O(4) quantum rotors on the ruby lattice

Each site of the infinite ruby lattice (the 3.4.6.4 tiling) has a unit vector n with 4 components, whose squared angular momentum L² has levels l(l + 2). A site has 2 hexagon bonds and 2 triangle bonds.
H = ½ Σ L_i² − 2 Σ_hexagon n_i·n_j − 4 Σ_triangle n_i·n_j.
Bound the ground-state energy per site, e.

Bounds are rounded outwards (lower ones down, upper ones up). Gaps come from the printed bounds.

Write the coupling as −6n·γn, where the matrix γ has 1/6 on hexagon bonds and 1/3 on triangle bonds. Then −1 ≤ γ ≤ 1, and dropping L² gives e ≥ −6. Next give each bond the share |γ_ij| of its ends' kinetic energy. Its ground state is rotation invariant, and there it is |γ_ij| times the pendulum L² − 12 cos θ, with cos θ = n_i·n_j, which is tridiagonal on the zonal harmonics C_l, since cos θ C_l = ((l + 2)C_(l+1) + l C_(l−1))/(2l + 2). Its off-diagonal entries are negative, so putting any positive numbers in place of the C_l bounds it by the least ratio of a row's value to its C_l. Successive ratios C_l/C_(l−1) = 0.498, 0.329, 0.228, 0.166, 0.148, 1, 1, … give at least −5.986. The shares add up to ½ per site, so e ≥ −2.993.

Completing a square gives L_i² ≥ div F_i − F_i² for any tangent field F_i. For a matrix B = b(γ), let F_i be the part of (Bn)_i tangent to the sphere, and s = n_i·(Bn)_i. Then L_i² ≥ 3(B_ii − s) + s² − (Bn)_i², and s² − 3s ≥ −9/4. What is left of H is a quadratic form in unit vectors, which its extreme eigenvalue bounds, so
e ≥ (3/2) tr b − 9/8 − ½ max(b² + 12γ),
with the trace taken per site and the maximum over −1 ≤ γ ≤ 1. Closed walks, with steps u = 1/6 and v = 1/3, give tr γ² = 2u² + 2v² = 5/18, tr γ³ = 2v³ = 2/27, tr γ⁴ = 6u⁴ + 20u²v² + 6v⁴ = 91/648, tr γ⁵ = 30u²v³ + 10v⁵ = 35/486 and tr γ⁶ = 22u⁶ + 132u⁴v² + 138u²v⁴ + 22v⁶ ≈ 0.0893, while tr γ = 0.
b = 2.94 − 2.04γ has tr b = 2.94 and b² + 12γ = 8.6436 + 0.0048γ + 4.1616γ² ≤ 12.81, so e ≥ −3.120.
b = 3.45 − 2.04γ − 0.93γ² has tr b ≈ 3.19167 and b² + 12γ = 11.9025 − 2.076γ − 2.2554γ² + 3.7944γ³ + 0.8649γ⁴ ≤ 12.231, so e ≥ −2.453.
b = 3.48 − 1.8γ − 0.84γ² − 0.47γ³ has tr b ≈ 3.21185 and b² + 12γ = 12.1104 − 0.528γ − 2.6064γ² − 0.2472γ³ + 2.3976γ⁴ + 0.7896γ⁵ + 0.2209γ⁶ ≤ 12.138, so e ≥ −2.377.
The spherical model's b = √(12 − 12γ) has tr b ≥ 3.2758 by Gauss quadrature, so e ≥ −2.212, which is the spin-wave energy less 9/8.

From above, independent rotors with |ψ|² = exp(κ cos θ) have ⟨cos θ⟩ = m(κ) = I₂(κ)/I₁(κ) and energy (3/8)κm − 6m². At κ = 5.7, m = 0.7511 and e ≤ −1.779. The bound from a Jastrow state, |ψ|² = exp(−0.38 × potential energy), is only −0.828. If |ψ|² is the distribution of the directions of correlated Gaussian vectors, the bound is only −1.530.

The table collects the lower bounds, by the degree of b. Gaps to −1.779 are relative to the best trial state's |e|, 1.779.
method | e ≥ | gap | seconds
single bonds | −2.993 | 68% | –
degree 1 | −3.120 | 75% | 0.005
degree 2 | −2.453 | 38% | 0.009
degree 3 | −2.377 | 34% | 0.03
degree 5 | −2.270 | 28% | 0.02
degree 8 | −2.228 | 25% | 0.09
square root | −2.212 | 24% | 0.1
So −2.212 ≤ e ≤ −1.779. Second-order perturbation theory gives −(4 + 16)/12 ≈ −1.667, above a trial state. Spin waves give −6 + 3/2 × 3.276 ≈ −1.09, above a trial state.

With the coupling scaled, and the better lower bound's gap relative to the size of the upper bound:
factor | e ≥ (bonds) | e ≥ (square root) | e ≤ | state | gap
1/8 | −0.0909 | −0.0377 | −0.0250 | Jastrow | 51%
1/4 | −0.332 | −0.159 | −0.091 | Jastrow | 75%
1/2 | −1.072 | −0.651 | −0.385 | Gaussian | 69%
2 | −7.48 | −6.18 | −5.61 | product | 10%
4 | −17.34 | −15.30 | −14.55 | product | 5.2%
16 | −82.00 | −77.47 | −76.15 | product | 1.7%